Foreseeing from small pieces where a 2-RDM bound needs help: three C–C π bonds and one C–C σ bond of pentalene with its C5–H12 bond stretched to 1.45 Å

Pentalene (C₈H₆, SMILES C1=CC2=CC=CC2=C1, with its heavy atoms numbered from the left), with its C5–H12 bond stretched from 1.08 to 1.45 Å. Bond lengths in Å: C3–C4, C5–C6, C7–C8 1.35; C4–C5 1.47. We keep 8 electrons in 8 localized RHF/6-31G orbitals, and freeze the other 46. Filled in the mean field: 1 = σ(C4–C5), 2 = π(C3–C4), 3 = π(C7–C8), 4 = π(C5–C6). Empty: 5 = π*(C5–C6), 6 = π*(C3–C4), 7 = π*(C7–C8), 8 = σ*(C4–C5).

H = Σ h_pq E_pq + ½ Σ (pq|rs)(E_pq E_rs − δ_qr E_ps), where E_pq = a_p†a_q + b_p†b_q, and a and b annihilate up and down electrons. Our bounds are for this finite model, defined by these rounded integrals, with h_pq = h_qp, (pq|rs) = (qp|rs) = (rs|pq) and all others zero. Repulsion integrals under 15 were replaced by their mean field. All energies are in millihartree.
h11 = −3315, h22 = −2463, h33 = −2121, h44 = −2484, h55 = −2178, h66 = −2227, h77 = −1756, h88 = −2317, h18 = 12, h23 = −83, h24 = −143, h25 = −8, h26 = 153, h27 = 43, h34 = −55, h35 = 72, h36 = −65, h37 = −248, h45 = −164, h46 = 9, h47 = 49, h56 = −9, h57 = 98, h67 = −92
(11|11) = 706, (11|22) = 357, (11|33) = 196, (11|44) = 380, (11|55) = 385, (11|66) = 402, (11|77) = 194, (11|88) = 647, (22|22) = 429, (22|33) = 234, (22|44) = 238, (22|55) = 239, (22|66) = 444, (22|77) = 233, (22|88) = 358, (33|33) = 429, (33|44) = 220, (33|55) = 236, (33|66) = 234, (33|77) = 444, (33|88) = 194, (44|44) = 441, (44|55) = 450, (44|66) = 250, (44|77) = 214, (44|88) = 381, (55|55) = 482, (55|66) = 251, (55|77) = 230, (55|88) = 390, (66|66) = 486, (66|77) = 233, (66|88) = 407, (77|77) = 487, (77|88) = 192, (88|88) = 643
(12|12) = 16, (14|14) = 23, (15|15) = 20, (16|16) = 20, (18|18) = 153, (26|26) = 128, (35|35) = 17, (37|37) = 127, (45|45) = 132, (58|58) = 18, (68|68) = 21
(11|24) = 36, (11|26) = −99, (11|27) = −28, (11|35) = −29, (11|36) = 26, (11|37) = 42, (11|45) = 105, (11|47) = −28, (11|56) = 35, (22|18) = 63, (22|23) = 15, (22|25) = −30, (22|27) = −30, (22|36) = 32, (22|37) = 37, (22|45) = 19, (22|46) = −33, (33|23) = 15, (33|26) = 36, (33|27) = 32, (33|35) = 40, (33|36) = −31, (33|45) = −32, (33|47) = 23, (33|56) = −18, (44|18) = −69, (44|25) = 29, (44|26) = −23, (44|35) = −40, (44|37) = 46, (44|46) = 34, (44|47) = −26, (44|56) = 15, (55|18) = −78, (55|25) = 33, (55|26) = −20, (55|34) = 15, (55|35) = −42, (55|37) = 49, (55|46) = 36, (55|47) = −25, (66|18) = 80, (66|25) = −32, (66|27) = −34, (66|36) = 36, (66|37) = 37, (66|45) = 28, (66|46) = −37, (77|26) = 36, (77|27) = 36, (77|35) = 45, (77|36) = −35, (77|45) = −30, (77|47) = 27, (77|56) = −18, (88|24) = 31, (88|26) = −98, (88|27) = −29, (88|35) = −29, (88|36) = 25, (88|37) = 40, (88|45) = 103, (88|47) = −28, (88|56) = 40
(12|16) = −17, (12|68) = −17, (14|15) = 20, (14|58) = −18, (15|48) = −15, (15|58) = −18, (16|68) = 19, (18|25) = −19, (18|26) = −38, (18|45) = −40, (18|46) = −29, (23|26) = 20, (23|37) = 20, (24|26) = −22, (24|45) = 20, (26|56) = −25, (26|67) = −22, (34|37) = 15, (34|45) = −25, (37|57) = 26, (37|67) = −22, (45|56) = 26, (45|57) = −17

We want to raise a lower bound on the energy E of the lowest singlet. In a large molecule, trying every condition would be too slow. Can small pieces of it, as in the method of increments, tell us which to add? The variational 2-RDM (two-electron reduced density matrix) lower bound, or bootstrap, is a semidefinite program. Its unknowns are the one- and two-body moments (expectation values), and it minimizes ⟨H⟩ under conditions that the true state meets. The moments that it finds, the minimizer, need not be those of any state. They can be taken real, and averaged over spin rotations and the changes of orbitals' signs that leave H unchanged. We start with the sum rules ⟨N⟩ = 8, ⟨E_pq N⟩ = 8⟨E_pq⟩ and ⟨S²⟩ = 0, and with ⟨O†O⟩ ≥ 0 for every O that removes two electrons (the P condition), adds two (Q) or moves one (G). At each step we try several further conditions, and keep the cheapest that gains at least three quarters as much as the best.

For orbital 1, say, α1 = a1†a1, β1 = b1†b1, α1′ = 1 − α1, n1 = E11, m1 = 2 − n1, S1 is its spin, and z1, s1 and d1 project on zero, single and double occupation. A configuration lists the number of electrons in each orbital. The upper bound comes from a trial state, here the lowest singlet eigenvector, at −12430.871. Its main configurations, with their weights rounded down, are 22220000 88.3%, 22202000 3.2%, 22020020 3.0%, 20220200 2.9%, 02220002 0.46%, 12211001 0.15%. Numbers are computed in floating point unless they are called proved. Proved bounds are rounded outwards. Unproved energies and gains can be off by 1 in their last digit, as we round them so that they add up. Working uses the printed numbers, an expectation value given without working uses the unrounded moments, and a 0 may be a small number rounded.

We group each empty orbital with the filled one with which it has the largest exchange integral (pq|pq), which gives {1,8}, {2,6}, {3,7} and {4,5}. A piece is a few of these groups, with the other orbitals frozen at their mean-field occupations. P, Q and G are exact for two electrons or two holes, so the error starts with pairs of groups. We compare them with the lowest singlet of each such piece that has two to four empty orbitals.
piece | filled orbitals | largest integral that excites both | gap
{1,2,6,8} | σ(C4–C5) and π(C3–C4) | (18|26) = −38 | 0.791
{1,3,7,8} | σ(C4–C5) and π(C7–C8) | none | 0.001
{1,4,5,8} | σ(C4–C5) and π(C5–C6) | (18|45) = −40 | 1.863
{2,3,6,7} | π(C3–C4) and π(C7–C8) | none | 0.295
{2,4,5,6} | π(C3–C4) and π(C5–C6) | none | 0.498
{3,4,5,7} | π(C7–C8) and π(C5–C6) | none | 0.375
If these errors simply added, the whole bound's would be 3.823.

Step 1. P, Q and G give −12441.092, which leaves a gap of 10.221. We show a few of the moments, rounded, in units of 10⁻⁴. We mostly pick ones that differ a lot from the trial state's, or that a test below depends on.
moment | meaning | trial state | minimizer
z1 | σ(C4–C5) empty | 55 | 86
m1m2 | holes in σ(C4–C5) times holes in π(C3–C4) | 28 | 250
m1n8 | holes in σ(C4–C5) times electrons in σ*(C4–C5) | 257 | 361
m4n6 | holes in π(C5–C6) times electrons in π*(C3–C4) | 88 | 647
n5n6 | electrons in π*(C5–C6) times electrons in π*(C3–C4) | 66 | 631
E54² | a pair from π(C5–C6) to π*(C5–C6) | −3658 | −3845
E41E85 | electrons from σ(C4–C5) to π(C5–C6) and from π*(C5–C6) to σ*(C4–C5) | 204 | 359
Against the trial state, the minimizer changes the terms of H that move no electrons by +28.10. Among the others, it saves most on moving a pair from π(C5–C6) to π*(C5–C6) (−2.47), then an electron from π*(C5–C6) to π*(C7–C8) (−2.47), then a pair from π(C3–C4) to π*(C3–C4) (−2.38).
With K = n5 + n6 + n7 + n8 electrons excited, ⟨K(K − 1)⟩/⟨K⟩ would be 1 for double excitations alone. It is 1.14 in the trial state and 2.25 in the minimizer, whose excitations come in larger bunches.

To find the numbered tests, we scan thousands of simple inequalities at the minimizer, and pick a few that it breaks, favouring short ones with a large estimated gain.

Erdahl's T2 condition is ⟨O†O + OO†⟩ ≥ 0 for any sum O of products of a creator followed by two annihilators. The three-body terms cancel.
(1) This tests the amplitude for moving two electrons from σ(C4–C5) and π*(C5–C6) to π(C5–C6) and σ*(C4–C5) with the T2 operators u = b1†a1a8 and v = b4†a1a5, writing (u,v) for ⟨u†v + vu†⟩.
(u,u) = ⟨α1β1′α8 + α1′β1α8′⟩ = ⟨½ m1 − z1 + ⅔ S1·S8⟩ = ½(214) − 86 + ⅔(−34) ≈ −1.7, which is already impossible
(v,v) = ⟨α1β4′α5 + α1′β4α5′⟩ = ⟨½ m1 − ¼ m1m4 − ¼ m1n5 + ¼ m4n5 + ⅓ S1·S4 + ⅓ S1·S5 + ⅓ S4·S5⟩ = ½(214) − ¼(189) − ¼(182) + ¼(1735) + ⅓(−19) + ⅓(14) + ⅓(−11) ≈ 443
(u,v) = ⟨−a8†b4†b1a5⟩ = ⟨−⅓ E41E85 − ⅙ E81E45⟩ = −⅓(359) − ⅙(−144) ≈ −96
For O = 5u + v, (O,O) = 25(−1.7) + 443 + 10(−96) = −559.5, which is impossible. The trial state gives 128.

(2) An odd number of electrons in σ(C4–C5), π(C3–C4) and σ*(C4–C5) leaves a net spin. With Y = m1 − m2 − n8 + 1 and T = S1 − S2 + S8, Y + 2Tz is odd, so its square is at least 1, and averaging over rotations gives 3Y² + 4T² ≥ 3.
⟨Y²⟩ = ⟨1 + 3 m1 − m2 − n8 + 2 z1 + 2 z2 + 2 d8 − 2 m1m2 − 2 m1n8 + 2 m2n8⟩ = 10000 + 3(214) − 902 − 204 + 2(86) + 2(394) + 2(76) − 2(250) − 2(361) + 2(187) = 9800
⟨T²⟩ = ⟨¾ s1 + ¾ s2 + ¾ s8 − 2 S1·S2 + 2 S1·S8 − 2 S2·S8⟩ = ¾(43) + ¾(115) + ¾(52) − 2(−6) + 2(−34) − 2(8) = 85.5
⟨3Y² + 4T² − 3⟩ = 3(9800) + 4(85.5) − 30000 = −258, which is impossible. The trial state gives 121.

T1 is like T2, but for products of three annihilators. Braces limit O to some orbitals. Doublet or quartet limits O to that spin. We can ask that a few orbitals have a positive reduced density matrix, with only the electron numbers and spins that the other orbitals can complete. Its higher moments are new unknowns, shared with any other condition on those orbitals.
A condition's cost is its number of Lagrange multipliers: one for an equation or inequality, and r(r + 1)/2 for each spin block with r rows, which makes 6304 for P, Q and G. Its gain is the rise in the bound when we add it and solve again. Its gain in its piece is defined in the same way, for the piece made of its own orbitals, with the conditions kept so far that lie there.
condition | cost | gain in its piece | gain
T1 on {2,4,5,6} | 220 | 0.460 | 0.727
quartet T2 on {1,3,7,8} | 300 | 0.000 | 0.011
quartet T2 on {1,4,5,8} | 300 | 1.840 | 1.408
quartet T2 on {2,3,6,7} | 300 | 0.287 | 0.371
quartet T2 on {3,4,5,7} | 300 | 0.368 | 0.548
density matrix of {1,2,6,8} | 945 | 0.791 | 0.993
We keep quartet T2 on {1,4,5,8}, and the gap falls to 8.813.

Step 2.
moment | meaning | trial state | minimizer
d5 | π*(C5–C6) doubly occupied | 362 | 420
m4n6 | holes in π(C5–C6) times electrons in π*(C3–C4) | 88 | 630
n5n6 | electrons in π*(C5–C6) times electrons in π*(C3–C4) | 66 | 628
E75 | an electron from π*(C5–C6) to π*(C7–C8) | −216 | −353
E62² | a pair from π(C3–C4) to π*(C3–C4) | −3464 | −3651
⟨K(K − 1)⟩/⟨K⟩ is 2.21, against 1.14 in the trial state.

The negative eigenvalues of the whole T1 matrix, over spin orbitals, add up to −4584 in those units, with most weight on products of the orbitals 246 (7%), 245 (6%), 347 (5%) and 357 (5%). Those of T2 add up to −20029, led by 5†45 (2%), 5†37 (2%), 6†26 (2%) and 7†45 (2%).

(3) This tests the amplitude for moving an electron from π*(C5–C6) to π*(C7–C8) with the T2 operators u = b5†a5a7, v = b7†a5a7 and w = b2†a2a7.
(u,u) = ⟨α5β5′α7 + α5′β5α7′⟩ = ⟨½ n5 − d5 + ⅔ S5·S7⟩ = ½(976) − 420 + ⅔(−38) ≈ 43
(v,v) = ⟨α5α7β7′ + α5′α7′β7⟩ = ⟨½ n7 − d7 + ⅔ S5·S7⟩ = ½(924) − 377 + ⅔(−38) ≈ 60
(w,w) = ⟨α2β2′α7 + α2′β2α7′⟩ = ⟨½ m2 − z2 + ⅔ S2·S7⟩ = ½(899) − 391 + ⅔(−13) ≈ 50
(u,v) = ⟨b7†b5 − b7†b5α5 − b7†b5α7⟩ = ⟨½ E75 − ½ E75n7 − ½ n5E75⟩ = ½(−353) − ½(−102) − ½(−97) = −77
(u,w) = ⟨−a2†b5†b2a5⟩ = ⟨⅔ S2·S5⟩ = ⅔(−13) ≈ −8.7
(v,w) = ⟨−a2†b7†b2a5⟩ = ⟨⅙ E75m2 − ⅓ E72E25⟩ = ⅙(−47) − ⅓(7) ≈ −10.2
For O = 3u + 3v + w, (O,O) = 9(43) + 9(60) + 50 + 18(−77) + 6(−8.7) + 6(−10.2) ≈ −522, which is impossible. The trial state gives 188.

condition | cost | gain in its piece | gain
T1 on {1,2,6,8} | 220 | 0.750 | 0.336
T1 on {1,3,7,8} | 220 | 0.000 | 0.037
quartet T2 on {2,3,6,7} | 300 | 0.287 | 0.410
quartet T2 on {2,4,5,6} | 300 | 0.460 | 0.871
quartet T2 on {3,4,5,7} | 300 | 0.368 | 0.591
density matrix of {1,2,6,8} | 945 | 0.791 | 0.789
density matrix of {1,4,5,8} | 945 | 0.023 | 0.498
T1 on {1,2,3,6,7,8} | 2695 | 1.217 | 1.240
We keep T1 on {1,2,3,6,7,8}, and the gap falls to 7.573.

Step 3.
moment | meaning | trial state | minimizer
d5 | π*(C5–C6) doubly occupied | 362 | 419
m4n6 | holes in π(C5–C6) times electrons in π*(C3–C4) | 88 | 639
n5n6 | electrons in π*(C5–C6) times electrons in π*(C3–C4) | 66 | 622
E75 | an electron from π*(C5–C6) to π*(C7–C8) | −216 | −347
E76 | an electron from π*(C3–C4) to π*(C7–C8) | 201 | 315
⟨K(K − 1)⟩/⟨K⟩ is 2.06, against 1.14 in the trial state.

(4) This tests the amplitude for moving an electron from π*(C5–C6) to π*(C7–C8) with the T2 operators u = b5†a5a7, v = b7†a5a7 and w = b2†a2a5.
(u,u) = ⟨α5β5′α7 + α5′β5α7′⟩ = ⟨½ n5 − d5 + ⅔ S5·S7⟩ = ½(971) − 419 + ⅔(−39) = 40.5
(v,v) = ⟨α5α7β7′ + α5′α7′β7⟩ = ⟨½ n7 − d7 + ⅔ S5·S7⟩ = ½(894) − 368 + ⅔(−39) = 53
(w,w) = ⟨α2β2′α5 + α2′β2α5′⟩ = ⟨½ m2 − z2 + ⅔ S2·S5⟩ = ½(886) − 386 + ⅔(−7) ≈ 52
(u,v) = ⟨b7†b5 − b7†b5α5 − b7†b5α7⟩ = ⟨½ E75 − ½ E75n7 − ½ n5E75⟩ = ½(−347) − ½(−96) − ½(−100) = −75.5
(u,w) = ⟨a7†b2†b5a2⟩ = ⟨−⅙ E75m2 + ⅓ E72E25⟩ = −⅙(−103) + ⅓(−23) = 9.5
(v,w) = ⟨a2†b7†b2a7⟩ = ⟨−⅔ S2·S7⟩ = −⅔(−12) = 8
For O = 2u + 2v − w, (O,O) = 4(40.5) + 4(53) + 52 + 8(−75.5) − 4(9.5) − 4(8) = −248, which is impossible. The trial state gives 100.

T2′ extends T2 by letting each of its two squares add its own single annihilators, on any of the same orbitals, to O.
From here on, if no candidate gains much, we also try T2′ on one or two pieces of three groups, which we pick by an estimate on the whole molecule.
condition | cost | gain in its piece | gain
T1 on {2,3,6,7} | 220 | 0.287 | 0.000
T1 on {3,4,5,7} | 220 | 0.368 | 0.370
quartet T2 on {2,4,5,6} | 300 | 0.460 | 0.725
density matrix of {1,4,5,8} | 945 | 0.023 | 0.376
T2′ on {1,2,6,8} | 2928 | 0.791 | 0.023
T2′ on {1,3,7,8} | 2928 | 0.001 | 0.000
T2′ on {2,4,5,6} | 2928 | 0.498 | 1.014
quartet T2 on {1,2,4,5,6,8} | 4095 | 2.206 | 1.260
quartet T2 on {2,3,4,5,6,7} | 4095 | 3.421 | 3.350
We keep quartet T2 on {2,3,4,5,6,7}, and the gap falls to 4.223.

Step 4.
moment | meaning | trial state | minimizer
m2m4 | holes in π(C3–C4) times holes in π(C5–C6) | 68 | 383
m4n6 | holes in π(C5–C6) times electrons in π*(C3–C4) | 88 | 423
n5n6 | electrons in π*(C5–C6) times electrons in π*(C3–C4) | 66 | 399
E51E84 | electrons from σ(C4–C5) to π*(C5–C6) and from π(C5–C6) to σ*(C4–C5) | 232 | 505
E81E64 | electrons from σ(C4–C5) to σ*(C4–C5) and from π(C5–C6) to π*(C3–C4) | 563 | 799
Against the trial state, the minimizer changes the terms of H that move no electrons by +11.69. Among the others, it saves most on moving two electrons from σ(C4–C5) and π(C5–C6) to π*(C5–C6) and σ*(C4–C5) (−1.38), then two electrons from σ(C4–C5) and π(C5–C6) to π*(C3–C4) and σ*(C4–C5) (−1.37), then a pair from π(C3–C4) to π*(C3–C4) (−1.05).
⟨K(K − 1)⟩/⟨K⟩ is 1.90, against 1.14 in the trial state.

The negative eigenvalues of T1 add up to −650, led by 458 (7%), 158 (6%), 148 (6%) and 145 (5%). Those of T2 add up to −3172, led by 5†45 (4%), 6†26 (3%), 1†45 (3%) and 8†18 (3%).

condition | cost | gain in its piece | gain
T1 on {1,3,7,8} | 220 | 0.000 | 0.000
T1 on {1,4,5,8} | 220 | 0.000 | 0.214
quartet T2 on {2,3,6,7} | 300 | 0.287 | 0.000
density matrix of {1,2,6,8} | 945 | 0.791 | 0.158
T1 on {2,3,4,5,6,7} | 2695 | 0.366 | 0.634
T2′ on {2,4,5,6} | 2928 | 0.498 | 0.048
T2′ on {3,4,5,7} | 2928 | 0.375 | 0.003
quartet T2 on {1,2,4,5,6,8} | 4095 | 2.206 | 0.434
T2′ on {1,3,4,5,7,8} | 30201 | 1.210 | 0.627
The last addition has cut the gain of T2′ on {2,4,5,6} from 1.014 to 0.048. We keep T1 on {2,3,4,5,6,7}, and the gap falls to 3.589.

Step 5.
moment | meaning | trial state | minimizer
m1m4 | holes in σ(C4–C5) times holes in π(C5–C6) | 38 | 139
m1n8 | holes in σ(C4–C5) times electrons in σ*(C4–C5) | 257 | 293
m2m4 | holes in π(C3–C4) times holes in π(C5–C6) | 68 | 387
n5n6 | electrons in π*(C5–C6) times electrons in π*(C3–C4) | 66 | 394
E81E64 | electrons from σ(C4–C5) to σ*(C4–C5) and from π(C5–C6) to π*(C3–C4) | 563 | 783
⟨K(K − 1)⟩/⟨K⟩ is 1.86, against 1.14 in the trial state.

(5) This tests the amplitude for moving two electrons from σ(C4–C5) and π*(C5–C6) to π(C5–C6) and σ*(C4–C5) with the T2 operators u = a4†a1a8, v = b5†a8b8 and w = b1†b4a8.
(u,u) = ⟨α1α4′α8 + α1′α4α8′⟩ = ⟨½ m1 − ¼ m1m4 − ¼ m1n8 + ¼ m4n8 − ⅓ S1·S4 + ⅓ S1·S8 − ⅓ S4·S8⟩ = 9
(v,v) = ⟨β5′α8β8 + β5α8′β8′⟩ = ⟨½ n5 + d8 − ½ n5n8⟩ = 435
(w,w) = ⟨β1′β4α8 + β1β4′α8′⟩ = ⟨½ m4 − ¼ m1m4 + ¼ m1n8 − ¼ m4n8 − ⅓ S1·S4 + ⅓ S1·S8 − ⅓ S4·S8⟩ = 421
(u,v) = ⟨−a4†b8†b5a1⟩ = ⟨−⅓ E41E85 − ⅙ E81E45⟩ = −64
(u,w) = ⟨a4†b4†b1a1⟩ = ⟨½ E41²⟩ = 38
(v,w) = ⟨−b1†b8†b5b4⟩ = ⟨−⅙ E14E85 + ⅙ E84E15⟩ = −4
For O = 13u + 2v − w, (O,O) = 169(9) + 4(435) + 421 + 52(−64) − 26(38) − 4(−4) = −618, which is impossible. The trial state gives 788.

condition | cost | gain in its piece | gain
T1 on {1,3,7,8} | 220 | 0.000 | 0.000
T1 on {2,4,5,6} | 220 | 0.460 | 0.000
density matrix of {3,4,5,7} | 945 | 0.375 | 0.040
T2′ on {1,2,6,8} | 2928 | 0.791 | 0.022
T2′ on {1,4,5,8} | 2928 | 0.023 | 0.352
T2′ on {2,3,6,7} | 2928 | 0.295 | 0.068
quartet T2 on {1,2,4,5,6,8} | 4095 | 2.206 | 0.376
quartet T2 on {1,3,4,5,7,8} | 4095 | 0.978 | 0.188
T2′ on {1,3,4,5,7,8} | 30201 | 1.210 | 0.551
T2′ on {2,3,4,5,6,7} | 30201 | 0.501 | 1.236
We keep T2′ on {2,3,4,5,6,7}, and the gap falls to 2.353.

Step 6. The unit is now 10⁻⁵.
moment | meaning | trial state | minimizer
m1m2 | holes in σ(C4–C5) times holes in π(C3–C4) | 278 | 1557
m1n8 | holes in σ(C4–C5) times electrons in σ*(C4–C5) | 2566 | 2849
m2n8 | holes in π(C3–C4) times electrons in σ*(C4–C5) | 278 | 1516
n5n8 | electrons in π*(C5–C6) times electrons in σ*(C4–C5) | 321 | 942
E51E84 | electrons from σ(C4–C5) to π*(C5–C6) and from π(C5–C6) to σ*(C4–C5) | 2317 | 4009
⟨K(K − 1)⟩/⟨K⟩ is 1.41, against 1.14 in the trial state.

The negative eigenvalues of T1 add up to −3926, led by 137 (14%), 458 (13%), 158 (7%) and 268 (6%). Those of T2 add up to −18642, led by 8†18 (4%), 1†45 (4%), 6†28 (3%) and 1†18 (3%).

(6) This tests the amplitude for moving two electrons from σ(C4–C5) and π*(C5–C6) to π(C5–C6) and σ*(C4–C5) with the T2 operators u = a5†a1a8, v = b6†b1a8 and w = b4†a1b1.
(u,u) = ⟨α1α5′α8 + α1′α5α8′⟩ = ⟨½ n8 + ¼ m1n5 − ¼ m1n8 − ¼ n5n8 − ⅓ S1·S5 + ⅓ S1·S8 − ⅓ S5·S8⟩ = 65
(v,v) = ⟨β1β6′α8 + β1′β6α8′⟩ = ⟨½ n8 + ¼ m1n6 − ¼ m1n8 − ¼ n6n8 − ⅓ S1·S6 − ⅓ S1·S8 + ⅓ S6·S8⟩ = 213
(w,w) = ⟨α1β1β4′ + α1′β1′β4⟩ = ⟨½ m4 + z1 − ½ m1m4⟩ = 4097
(u,v) = ⟨a1†b6†b1a5⟩ = ⟨−⅙ E65m1 + ⅓ E61E15⟩ = −104
(u,w) = ⟨a8†b4†b1a5⟩ = ⟨⅓ E41E85 + ⅙ E81E45⟩ = 583
(v,w) = ⟨a8†b4†b6a1⟩ = ⟨⅙ E41E86 + ⅓ E81E46⟩ = −104
For O = 7u + 2v − w, (O,O) = 49(65) + 4(213) + 4097 + 28(−104) − 14(583) − 4(−104) = −2524, which is impossible. The trial state gives 1723.

condition | cost | gain in its piece | gain
T1 on {3,4,5,7} | 220 | 0.368 | 0.000
quartet T2 on {1,2,6,8} | 300 | 0.750 | 0.000
quartet T2 on {2,3,6,7} | 300 | 0.287 | 0.000
T2′ on {1,3,7,8} | 2928 | 0.001 | 0.000
T2′ on {2,4,5,6} | 2928 | 0.498 | 0.000
quartet T2 on {1,2,3,6,7,8} | 4095 | 0.008 | 0.007
quartet T2 on {1,2,4,5,6,8} | 4095 | 2.206 | 0.327
quartet T2 on {1,3,4,5,7,8} | 4095 | 0.978 | 0.175
T2′ on {1,3,4,5,7,8} | 30201 | 1.210 | 0.437
We keep T2′ on {1,3,4,5,7,8}, and the gap falls to 1.916.

At three of the six steps, a condition with the largest gain in its piece also gained most in the whole. These six additions cost 70187. Leaving out each addition in turn would lose 0.000, 0.405, 0.000, 0.035, 1.122 and 0.437. So quartet T2 on {2,3,4,5,6,7}, for one, could now be dropped. For comparison, P, Q and G would leave 2.755 with all of T1 at a cost of 15792, or 0.311 with all of T2′ at a cost of 164856.

For the conditions that we kept, the Lagrange multipliers write H as a constant plus terms with nonnegative expectation values (a sum-of-squares certificate, too long to print). Rounding them and the trial state, checking in exact arithmetic and rounding the result outwards proves −12432.787 ≤ E ≤ −12430.870.
Evaluating the certificate in the trial state shows where the remaining gap is, rounded so as to add up: 0.064 in P, 0.069 in Q, 0.616 in G, 0.270 in T1 on {1,2,3,6,7,8}, 0.003 in quartet T2 on {2,3,4,5,6,7}, 0.095 in T1 on {2,3,4,5,6,7}, 0.602 in T2′ on {2,3,4,5,6,7} and 0.197 in T2′ on {1,3,4,5,7,8}. The other condition has under 0.001.